Classical Heisenberg spins on the diamond lattice, with J₁, J₃, J₄, J₅ and J₆

The infinite diamond lattice has sites (0,0,0), (1,1,1), repeated with periods (2,2,0), (2,0,2) and (0,2,2), with metric R² = x² + y² + z². Each site has a classical unit vector S in three dimensions, and H = Σ J Sᵢ·Sⱼ, counting each pair once, with couplings labelled by symmetry class.

class | R² | example | pairs per site
1 | 3 | (0,0,0) to (1,1,1) | 2
3 | 11 | (0,0,0) to (−3,1,1) | 6
4 | 16 | (0,0,0) to (4,0,0) | 3
5 | 19 | (0,0,0) to (3,3,1) | 6
6 | 24 | (0,0,0) to (4,2,2) | 12

Bound the ground-state energy per site, E₀, for (J₁, J₃, J₄, J₅, J₆) = (−8, 1, 1, 1, 1), (3, −1, 3, 3, −2), (−10, 6, 3, 1, 1) and (20, −7, 5, −5, 1).

Decimal bounds are rounded outwards (lower ones down, upper ones up). The field that saturates the spins is rounded up, and gaps come from the printed bounds.

The Luttinger–Tisza method relaxes |S| = 1 on every site to ⟨|S|²⟩ = 1 on average. The energy is then a quadratic form in Fourier modes, so E₀ ≥ min λ(k), where λ is the lowest eigenvalue of Λ = ½ Σ J e^(ik·r), summed over the separations r from one sublattice to another. Here k·r = ux + vy + wz, and the sublattices are those of (0,0,0) and (1,1,1). The nonzero upper entries are
Λ₁₁ = Λ₂₂ = J₄(cos 4u + cos 4v + cos 4w) + 4J₆(cos 4u cos 2v cos 2w + cos 2u cos 4v cos 2w + cos 2u cos 2v cos 4w)
Λ₁₂ = 2J₁(cos u cos v cos w − i sin u sin v sin w) + 2J₃(cos 3u cos v cos w + i sin 3u sin v sin w + cos u cos 3v cos w + i sin u sin 3v sin w + cos u cos v cos 3w + i sin u sin v sin 3w) + 2J₅(cos 3u cos 3v cos w − i sin 3u sin 3v sin w + cos 3u cos v cos 3w − i sin 3u sin v sin 3w + cos u cos 3v cos 3w − i sin u sin 3v sin 3w)

Symmetric points of the zone, with some exact eigenvalues, are:
k₁ = (0°, 0°, 0°): 3J₄ + 12J₆ − 2J₁ − 6J₃ − 6J₅, 2J₁ + 6J₃ + 3J₄ + 6J₅ + 12J₆
k₂ = (90°, 0°, 0°): 3J₄ − 4J₆ (×2)
k₃ = (90°, 45°, 0°): J₄ + 4J₆ (×2)
k₄ = (45°, 45°, 45°): 3J₃ − J₁ − 3J₄ − 3J₅, J₁ − 3J₃ − 3J₄ + 3J₅

For (−8, 1, 1, 1, 1), in terms of each class's mean C = ⟨Sᵢ·Sⱼ⟩, the energy per site is E = −16C₁ + 6C₃ + 3C₄ + 6C₅ + 12C₆ ≥ −43. A squared sum of the spins a, b, c, … of a cluster is never negative, and averaging it over the cluster's symmetry images constrains these means. Brackets give the classes of its pairs. Elaborate squares can do better than simple ones, but are listed only where they match the best bound from λ.
On the tetrahedron a (0,0,0), b (2,2,0), c (1,1,1), d (−1,1,3) [ac, bc in class 1; ab, cd in a further class 2, with R² = 8; ad in 3; bd in 5], ⟨|a + b − c + d|²⟩ = 4 − 4C₁ + 2C₃ + 2C₅, so L₁ = 2 − 2C₁ + C₃ + C₅ ≥ 0.
On the 5-site cluster a (1,3,−1), b (0,0,0), c (4,0,0), d (2,4,2), e (3,1,3) [ab, ad, ce, de in 3; bc in 4; ac, be in 5; ae, bd, cd in 6], L₂ = ⟨|a + b + c + d + e|²⟩ = 5 + 8C₃ + 2C₄ + 4C₅ + 6C₆ ≥ 0.
On the tetrahedron a (4,2,−2), b (0,0,0), c (0,4,0), d (4,2,2) [ad, bc in 4; ab, ac, bd, cd in 6], ⟨|a + b + c + d|²⟩ = 4 + 4C₄ + 8C₆, so L₃ = 1 + C₄ + 2C₆ ≥ 0.
On a (0,0,0), b (2,2,0), c (1,1,1), d (−2,0,2), e (1,3,3) [ac, bc in 1; ab, ad, ce in 2; be, cd in 3; ae, de in 5; bd in 6], ⟨|a + b − 2c + d + e|²⟩ = 8 − 8C₁ − 2C₃ + 4C₅ + 2C₆, so L₄ = 4 − 4C₁ − C₃ + 2C₅ + C₆ ≥ 0.
On the tetrahedron a (0,2,−2), b (−2,−2,0), c (1,1,1), d (2,0,2) [cd in 1; ac in 3; bc in 5; ab, ad, bd in 6], L₅ = ⟨|a + b − c + 2d|²⟩ = 7 − 4C₁ − 2C₃ − 2C₅ + 10C₆ ≥ 0. So E + 419/20 = (133/20)L₁ + (3/40)L₂ + (57/20)L₃ + (1/10)L₄ + (23/40)L₅ ≥ 0.
In floating point, λ = 11, −1, 5, −11 at the symmetric points. The least found is −16.1047, at k = (54.4°, 0°, 0°). A grid of N steps along each reciprocal period misses at most B(2π/N)²/8, where B sums bounds on Λ's second derivatives in those phases. With B = 423/4, the grids N = 8, 64, 8192 (refined only where needed, in interval arithmetic) have the least λ = −14.7673, −16.0859, −16.1047, and so prove E₀ ≥ −23.0, −16.22, −16.1048, in 1 s.
Coplanar spins at azimuth k·r + φ on the site at r (one φ for each sublattice), with k = (54.4°, 0°, 0°), φ = (0°, 0°), all at polar angle 90° (as whenever none is given), have C = (0.582123, 0.068975, 0.402570, −0.444172, −0.478940) and E ≤ −16.1047. So −16.1048 ≤ E₀ ≤ −16.1047. Relative to the size of the upper bound, the gaps were 167% (bonds), 30% (squares) and 0.00062% (Luttinger–Tisza, all from the grid and rounding). The lower bound used only ⟨|S|²⟩ = 1, so it holds for every mode. The uniform mode has eigenvalue 11, so at magnetization M, E ≥ −16.1048 + 27.1048M², and a field h ≥ 54.21, which adds −hM, saturates the spins.

For (3, −1, 3, 3, −2), E = 6C₁ − 6C₃ + 9C₄ + 18C₅ − 24C₆ ≥ −63.
On the sites of L₃, ⟨|b + c − a − d|²⟩ = 4 + 4C₄ − 8C₆, so L₆ = 1 + C₄ − 2C₆ ≥ 0.
On the tetrahedron a (0,0,0), b (2,2,0), c (−2,0,2), d (1,3,3) [ab, ac in 2; bd in 3; ad, cd in 5; bc in 6], ⟨|a − b + c + d|²⟩ = 4 − 2C₃ + 4C₅ − 2C₆, so L₇ = 2 − C₃ + 2C₅ − C₆ ≥ 0. So E + 33 = 9L₆ + 6L₇ + 6(1 + C₁) + 6(1 + C₅) ≥ 0.
Here λ = −33, 17, −5, −24 at the symmetric points. The least found is −33, at k₁.
Collinear spins with k = (0°, 0°, 0°), φ = (0°, 180°) have C = (−1, −1, 1, −1, 1) and E = −33. So E₀ = −33. The gaps were 91% (bonds) and 0 (squares).

For (−10, 6, 3, 1, 1), E = −20C₁ + 36C₃ + 9C₄ + 6C₅ + 12C₆ ≥ −83.
On a (0,0,0), b (−2,2,0), c (2,2,0), d (1,1,1), e (−2,0,2), f (−1,1,3) [ad, cd, ef in 1; ab, ac, ae, be, df in 2; af, bd, bf, de in 3; bc in 4; cf in 5; ce in 6], ⟨|a + 2b + 2c − d − e + f|²⟩ = 12 − 8C₁ + 4C₃ + 8C₄ + 4C₅ − 4C₆, so L₈ = 3 − 2C₁ + C₃ + 2C₄ + C₅ − C₆ ≥ 0.
On a (0,0,0), b (4,0,0), c (2,2,0), d (3,3,1), e (2,0,2), f (0,2,2) [cd in 1; ac, ae, af, bc, be, ce, cf, ef in 2; bd, de, df in 3; ab in 4; ad in 5; bf in 6], ⟨|a + 2b − c + 2d + e + f|²⟩ = 12 − 4C₁ + 16C₃ + 4C₄ + 4C₅ + 4C₆, so L₉ = 3 − C₁ + 4C₃ + C₄ + C₅ + C₆ ≥ 0.
On a (0,0,0), b (4,0,0), c (2,2,0), d (3,−1,1), e (1,1,1), f (3,3,1) [ae, bd, ce, cf in 1; ac, bc, de, ef in 2; ad, be, bf, cd in 3; ab, df in 4; af in 5], ⟨|b + 2e + f − a − 2c − d|²⟩ = 12 − 18C₁ + 12C₃ − 4C₄ − 2C₅, so L₁₀ = 6 − 9C₁ + 6C₃ − 2C₄ − C₅ ≥ 0. So E + 34 = (113/40)L₃ + (1/2)L₈ + (137/20)L₉ + (27/20)L₁₀ + (41/40)(1 + C₄) ≥ 0.
Here λ = −1, 5, 7, −34 at the symmetric points. The least found is −34, at k₄.
Collinear spins with k = (45°, 45°, 45°), φ = (0°, 45°) have C = (1/2, −1/2, −1, 1/2, 0) and E = −34. So E₀ = −34. The gaps were 144% (bonds) and 0 (squares).

For (20, −7, 5, −5, 1), E = 40C₁ − 42C₃ + 15C₄ − 30C₅ + 12C₆ ≥ −139.
On the tetrahedron a (0,0,0), b (2,2,0), c (3,−1,1), d (1,1,1) [ad, bd in 1; ab, cd in 2; ac, bc in 3], ⟨|a + b − c + d|²⟩ = 4 + 4C₁ − 4C₃, so L₁₁ = 1 + C₁ − C₃ ≥ 0.
On a (−4,0,0), b (0,0,0), c (−1,3,1), d (0,2,2), e (−1,1,3) [cd, de in 1; bd, ce in 2; bc, be in 3; ab in 4; ac, ae in 5; ad in 6], L₁₂ = ⟨|c + d + e − a − b|²⟩ = 5 + 4C₁ − 4C₃ + 2C₄ − 4C₅ − 2C₆ ≥ 0.
On the sites of L₁, ⟨|a + b + c − d|²⟩ = 4 + 4C₁ − 2C₃ − 2C₅, so L₁₃ = 2 + 2C₁ − C₃ − C₅ ≥ 0.
On a (1,3,−1), b (0,0,0), c (4,0,0), d (2,2,0), e (3,3,1), f (2,0,2) [ad, de in 1; ae, bd, bf, cd, cf, df in 2; ab, ce, ef in 3; bc in 4; ac, af, be in 5], ⟨|a − b − c + d + e − f|²⟩ = 6 + 4C₁ − 6C₃ + 2C₄ − 6C₅, so L₁₄ = 3 + 2C₁ − 3C₃ + C₄ − 3C₅ ≥ 0. So E + 109/2 = (13/2)L₃ + 12L₁₁ + (1/2)L₁₂ + (11/2)L₁₃ + (15/2)L₁₄ ≥ 0.
Here λ = −5, 11, 9, −41 at the symmetric points. The least found is −41.4864, at k = (38.7°, 38.7°, 38.7°). With B = 315, the grids N = 8, 64, 8192 have the least λ = −41, −41.4675, −41.4864, and so prove E₀ ≥ −65.3, −41.85, −41.4865, in 2 s.
Coplanar spins with k = (38.7°, 38.7°, 38.7°), φ = (0°, −160°) have C = (−0.530270, 0.371866, −0.904827, −0.314397, −0.043058) and E ≤ −41.4863. So −41.4865 ≤ E₀ ≤ −41.4863. The gaps were 235% (bonds), 31% (squares) and 0.00048% (Luttinger–Tisza, all from the grid and rounding).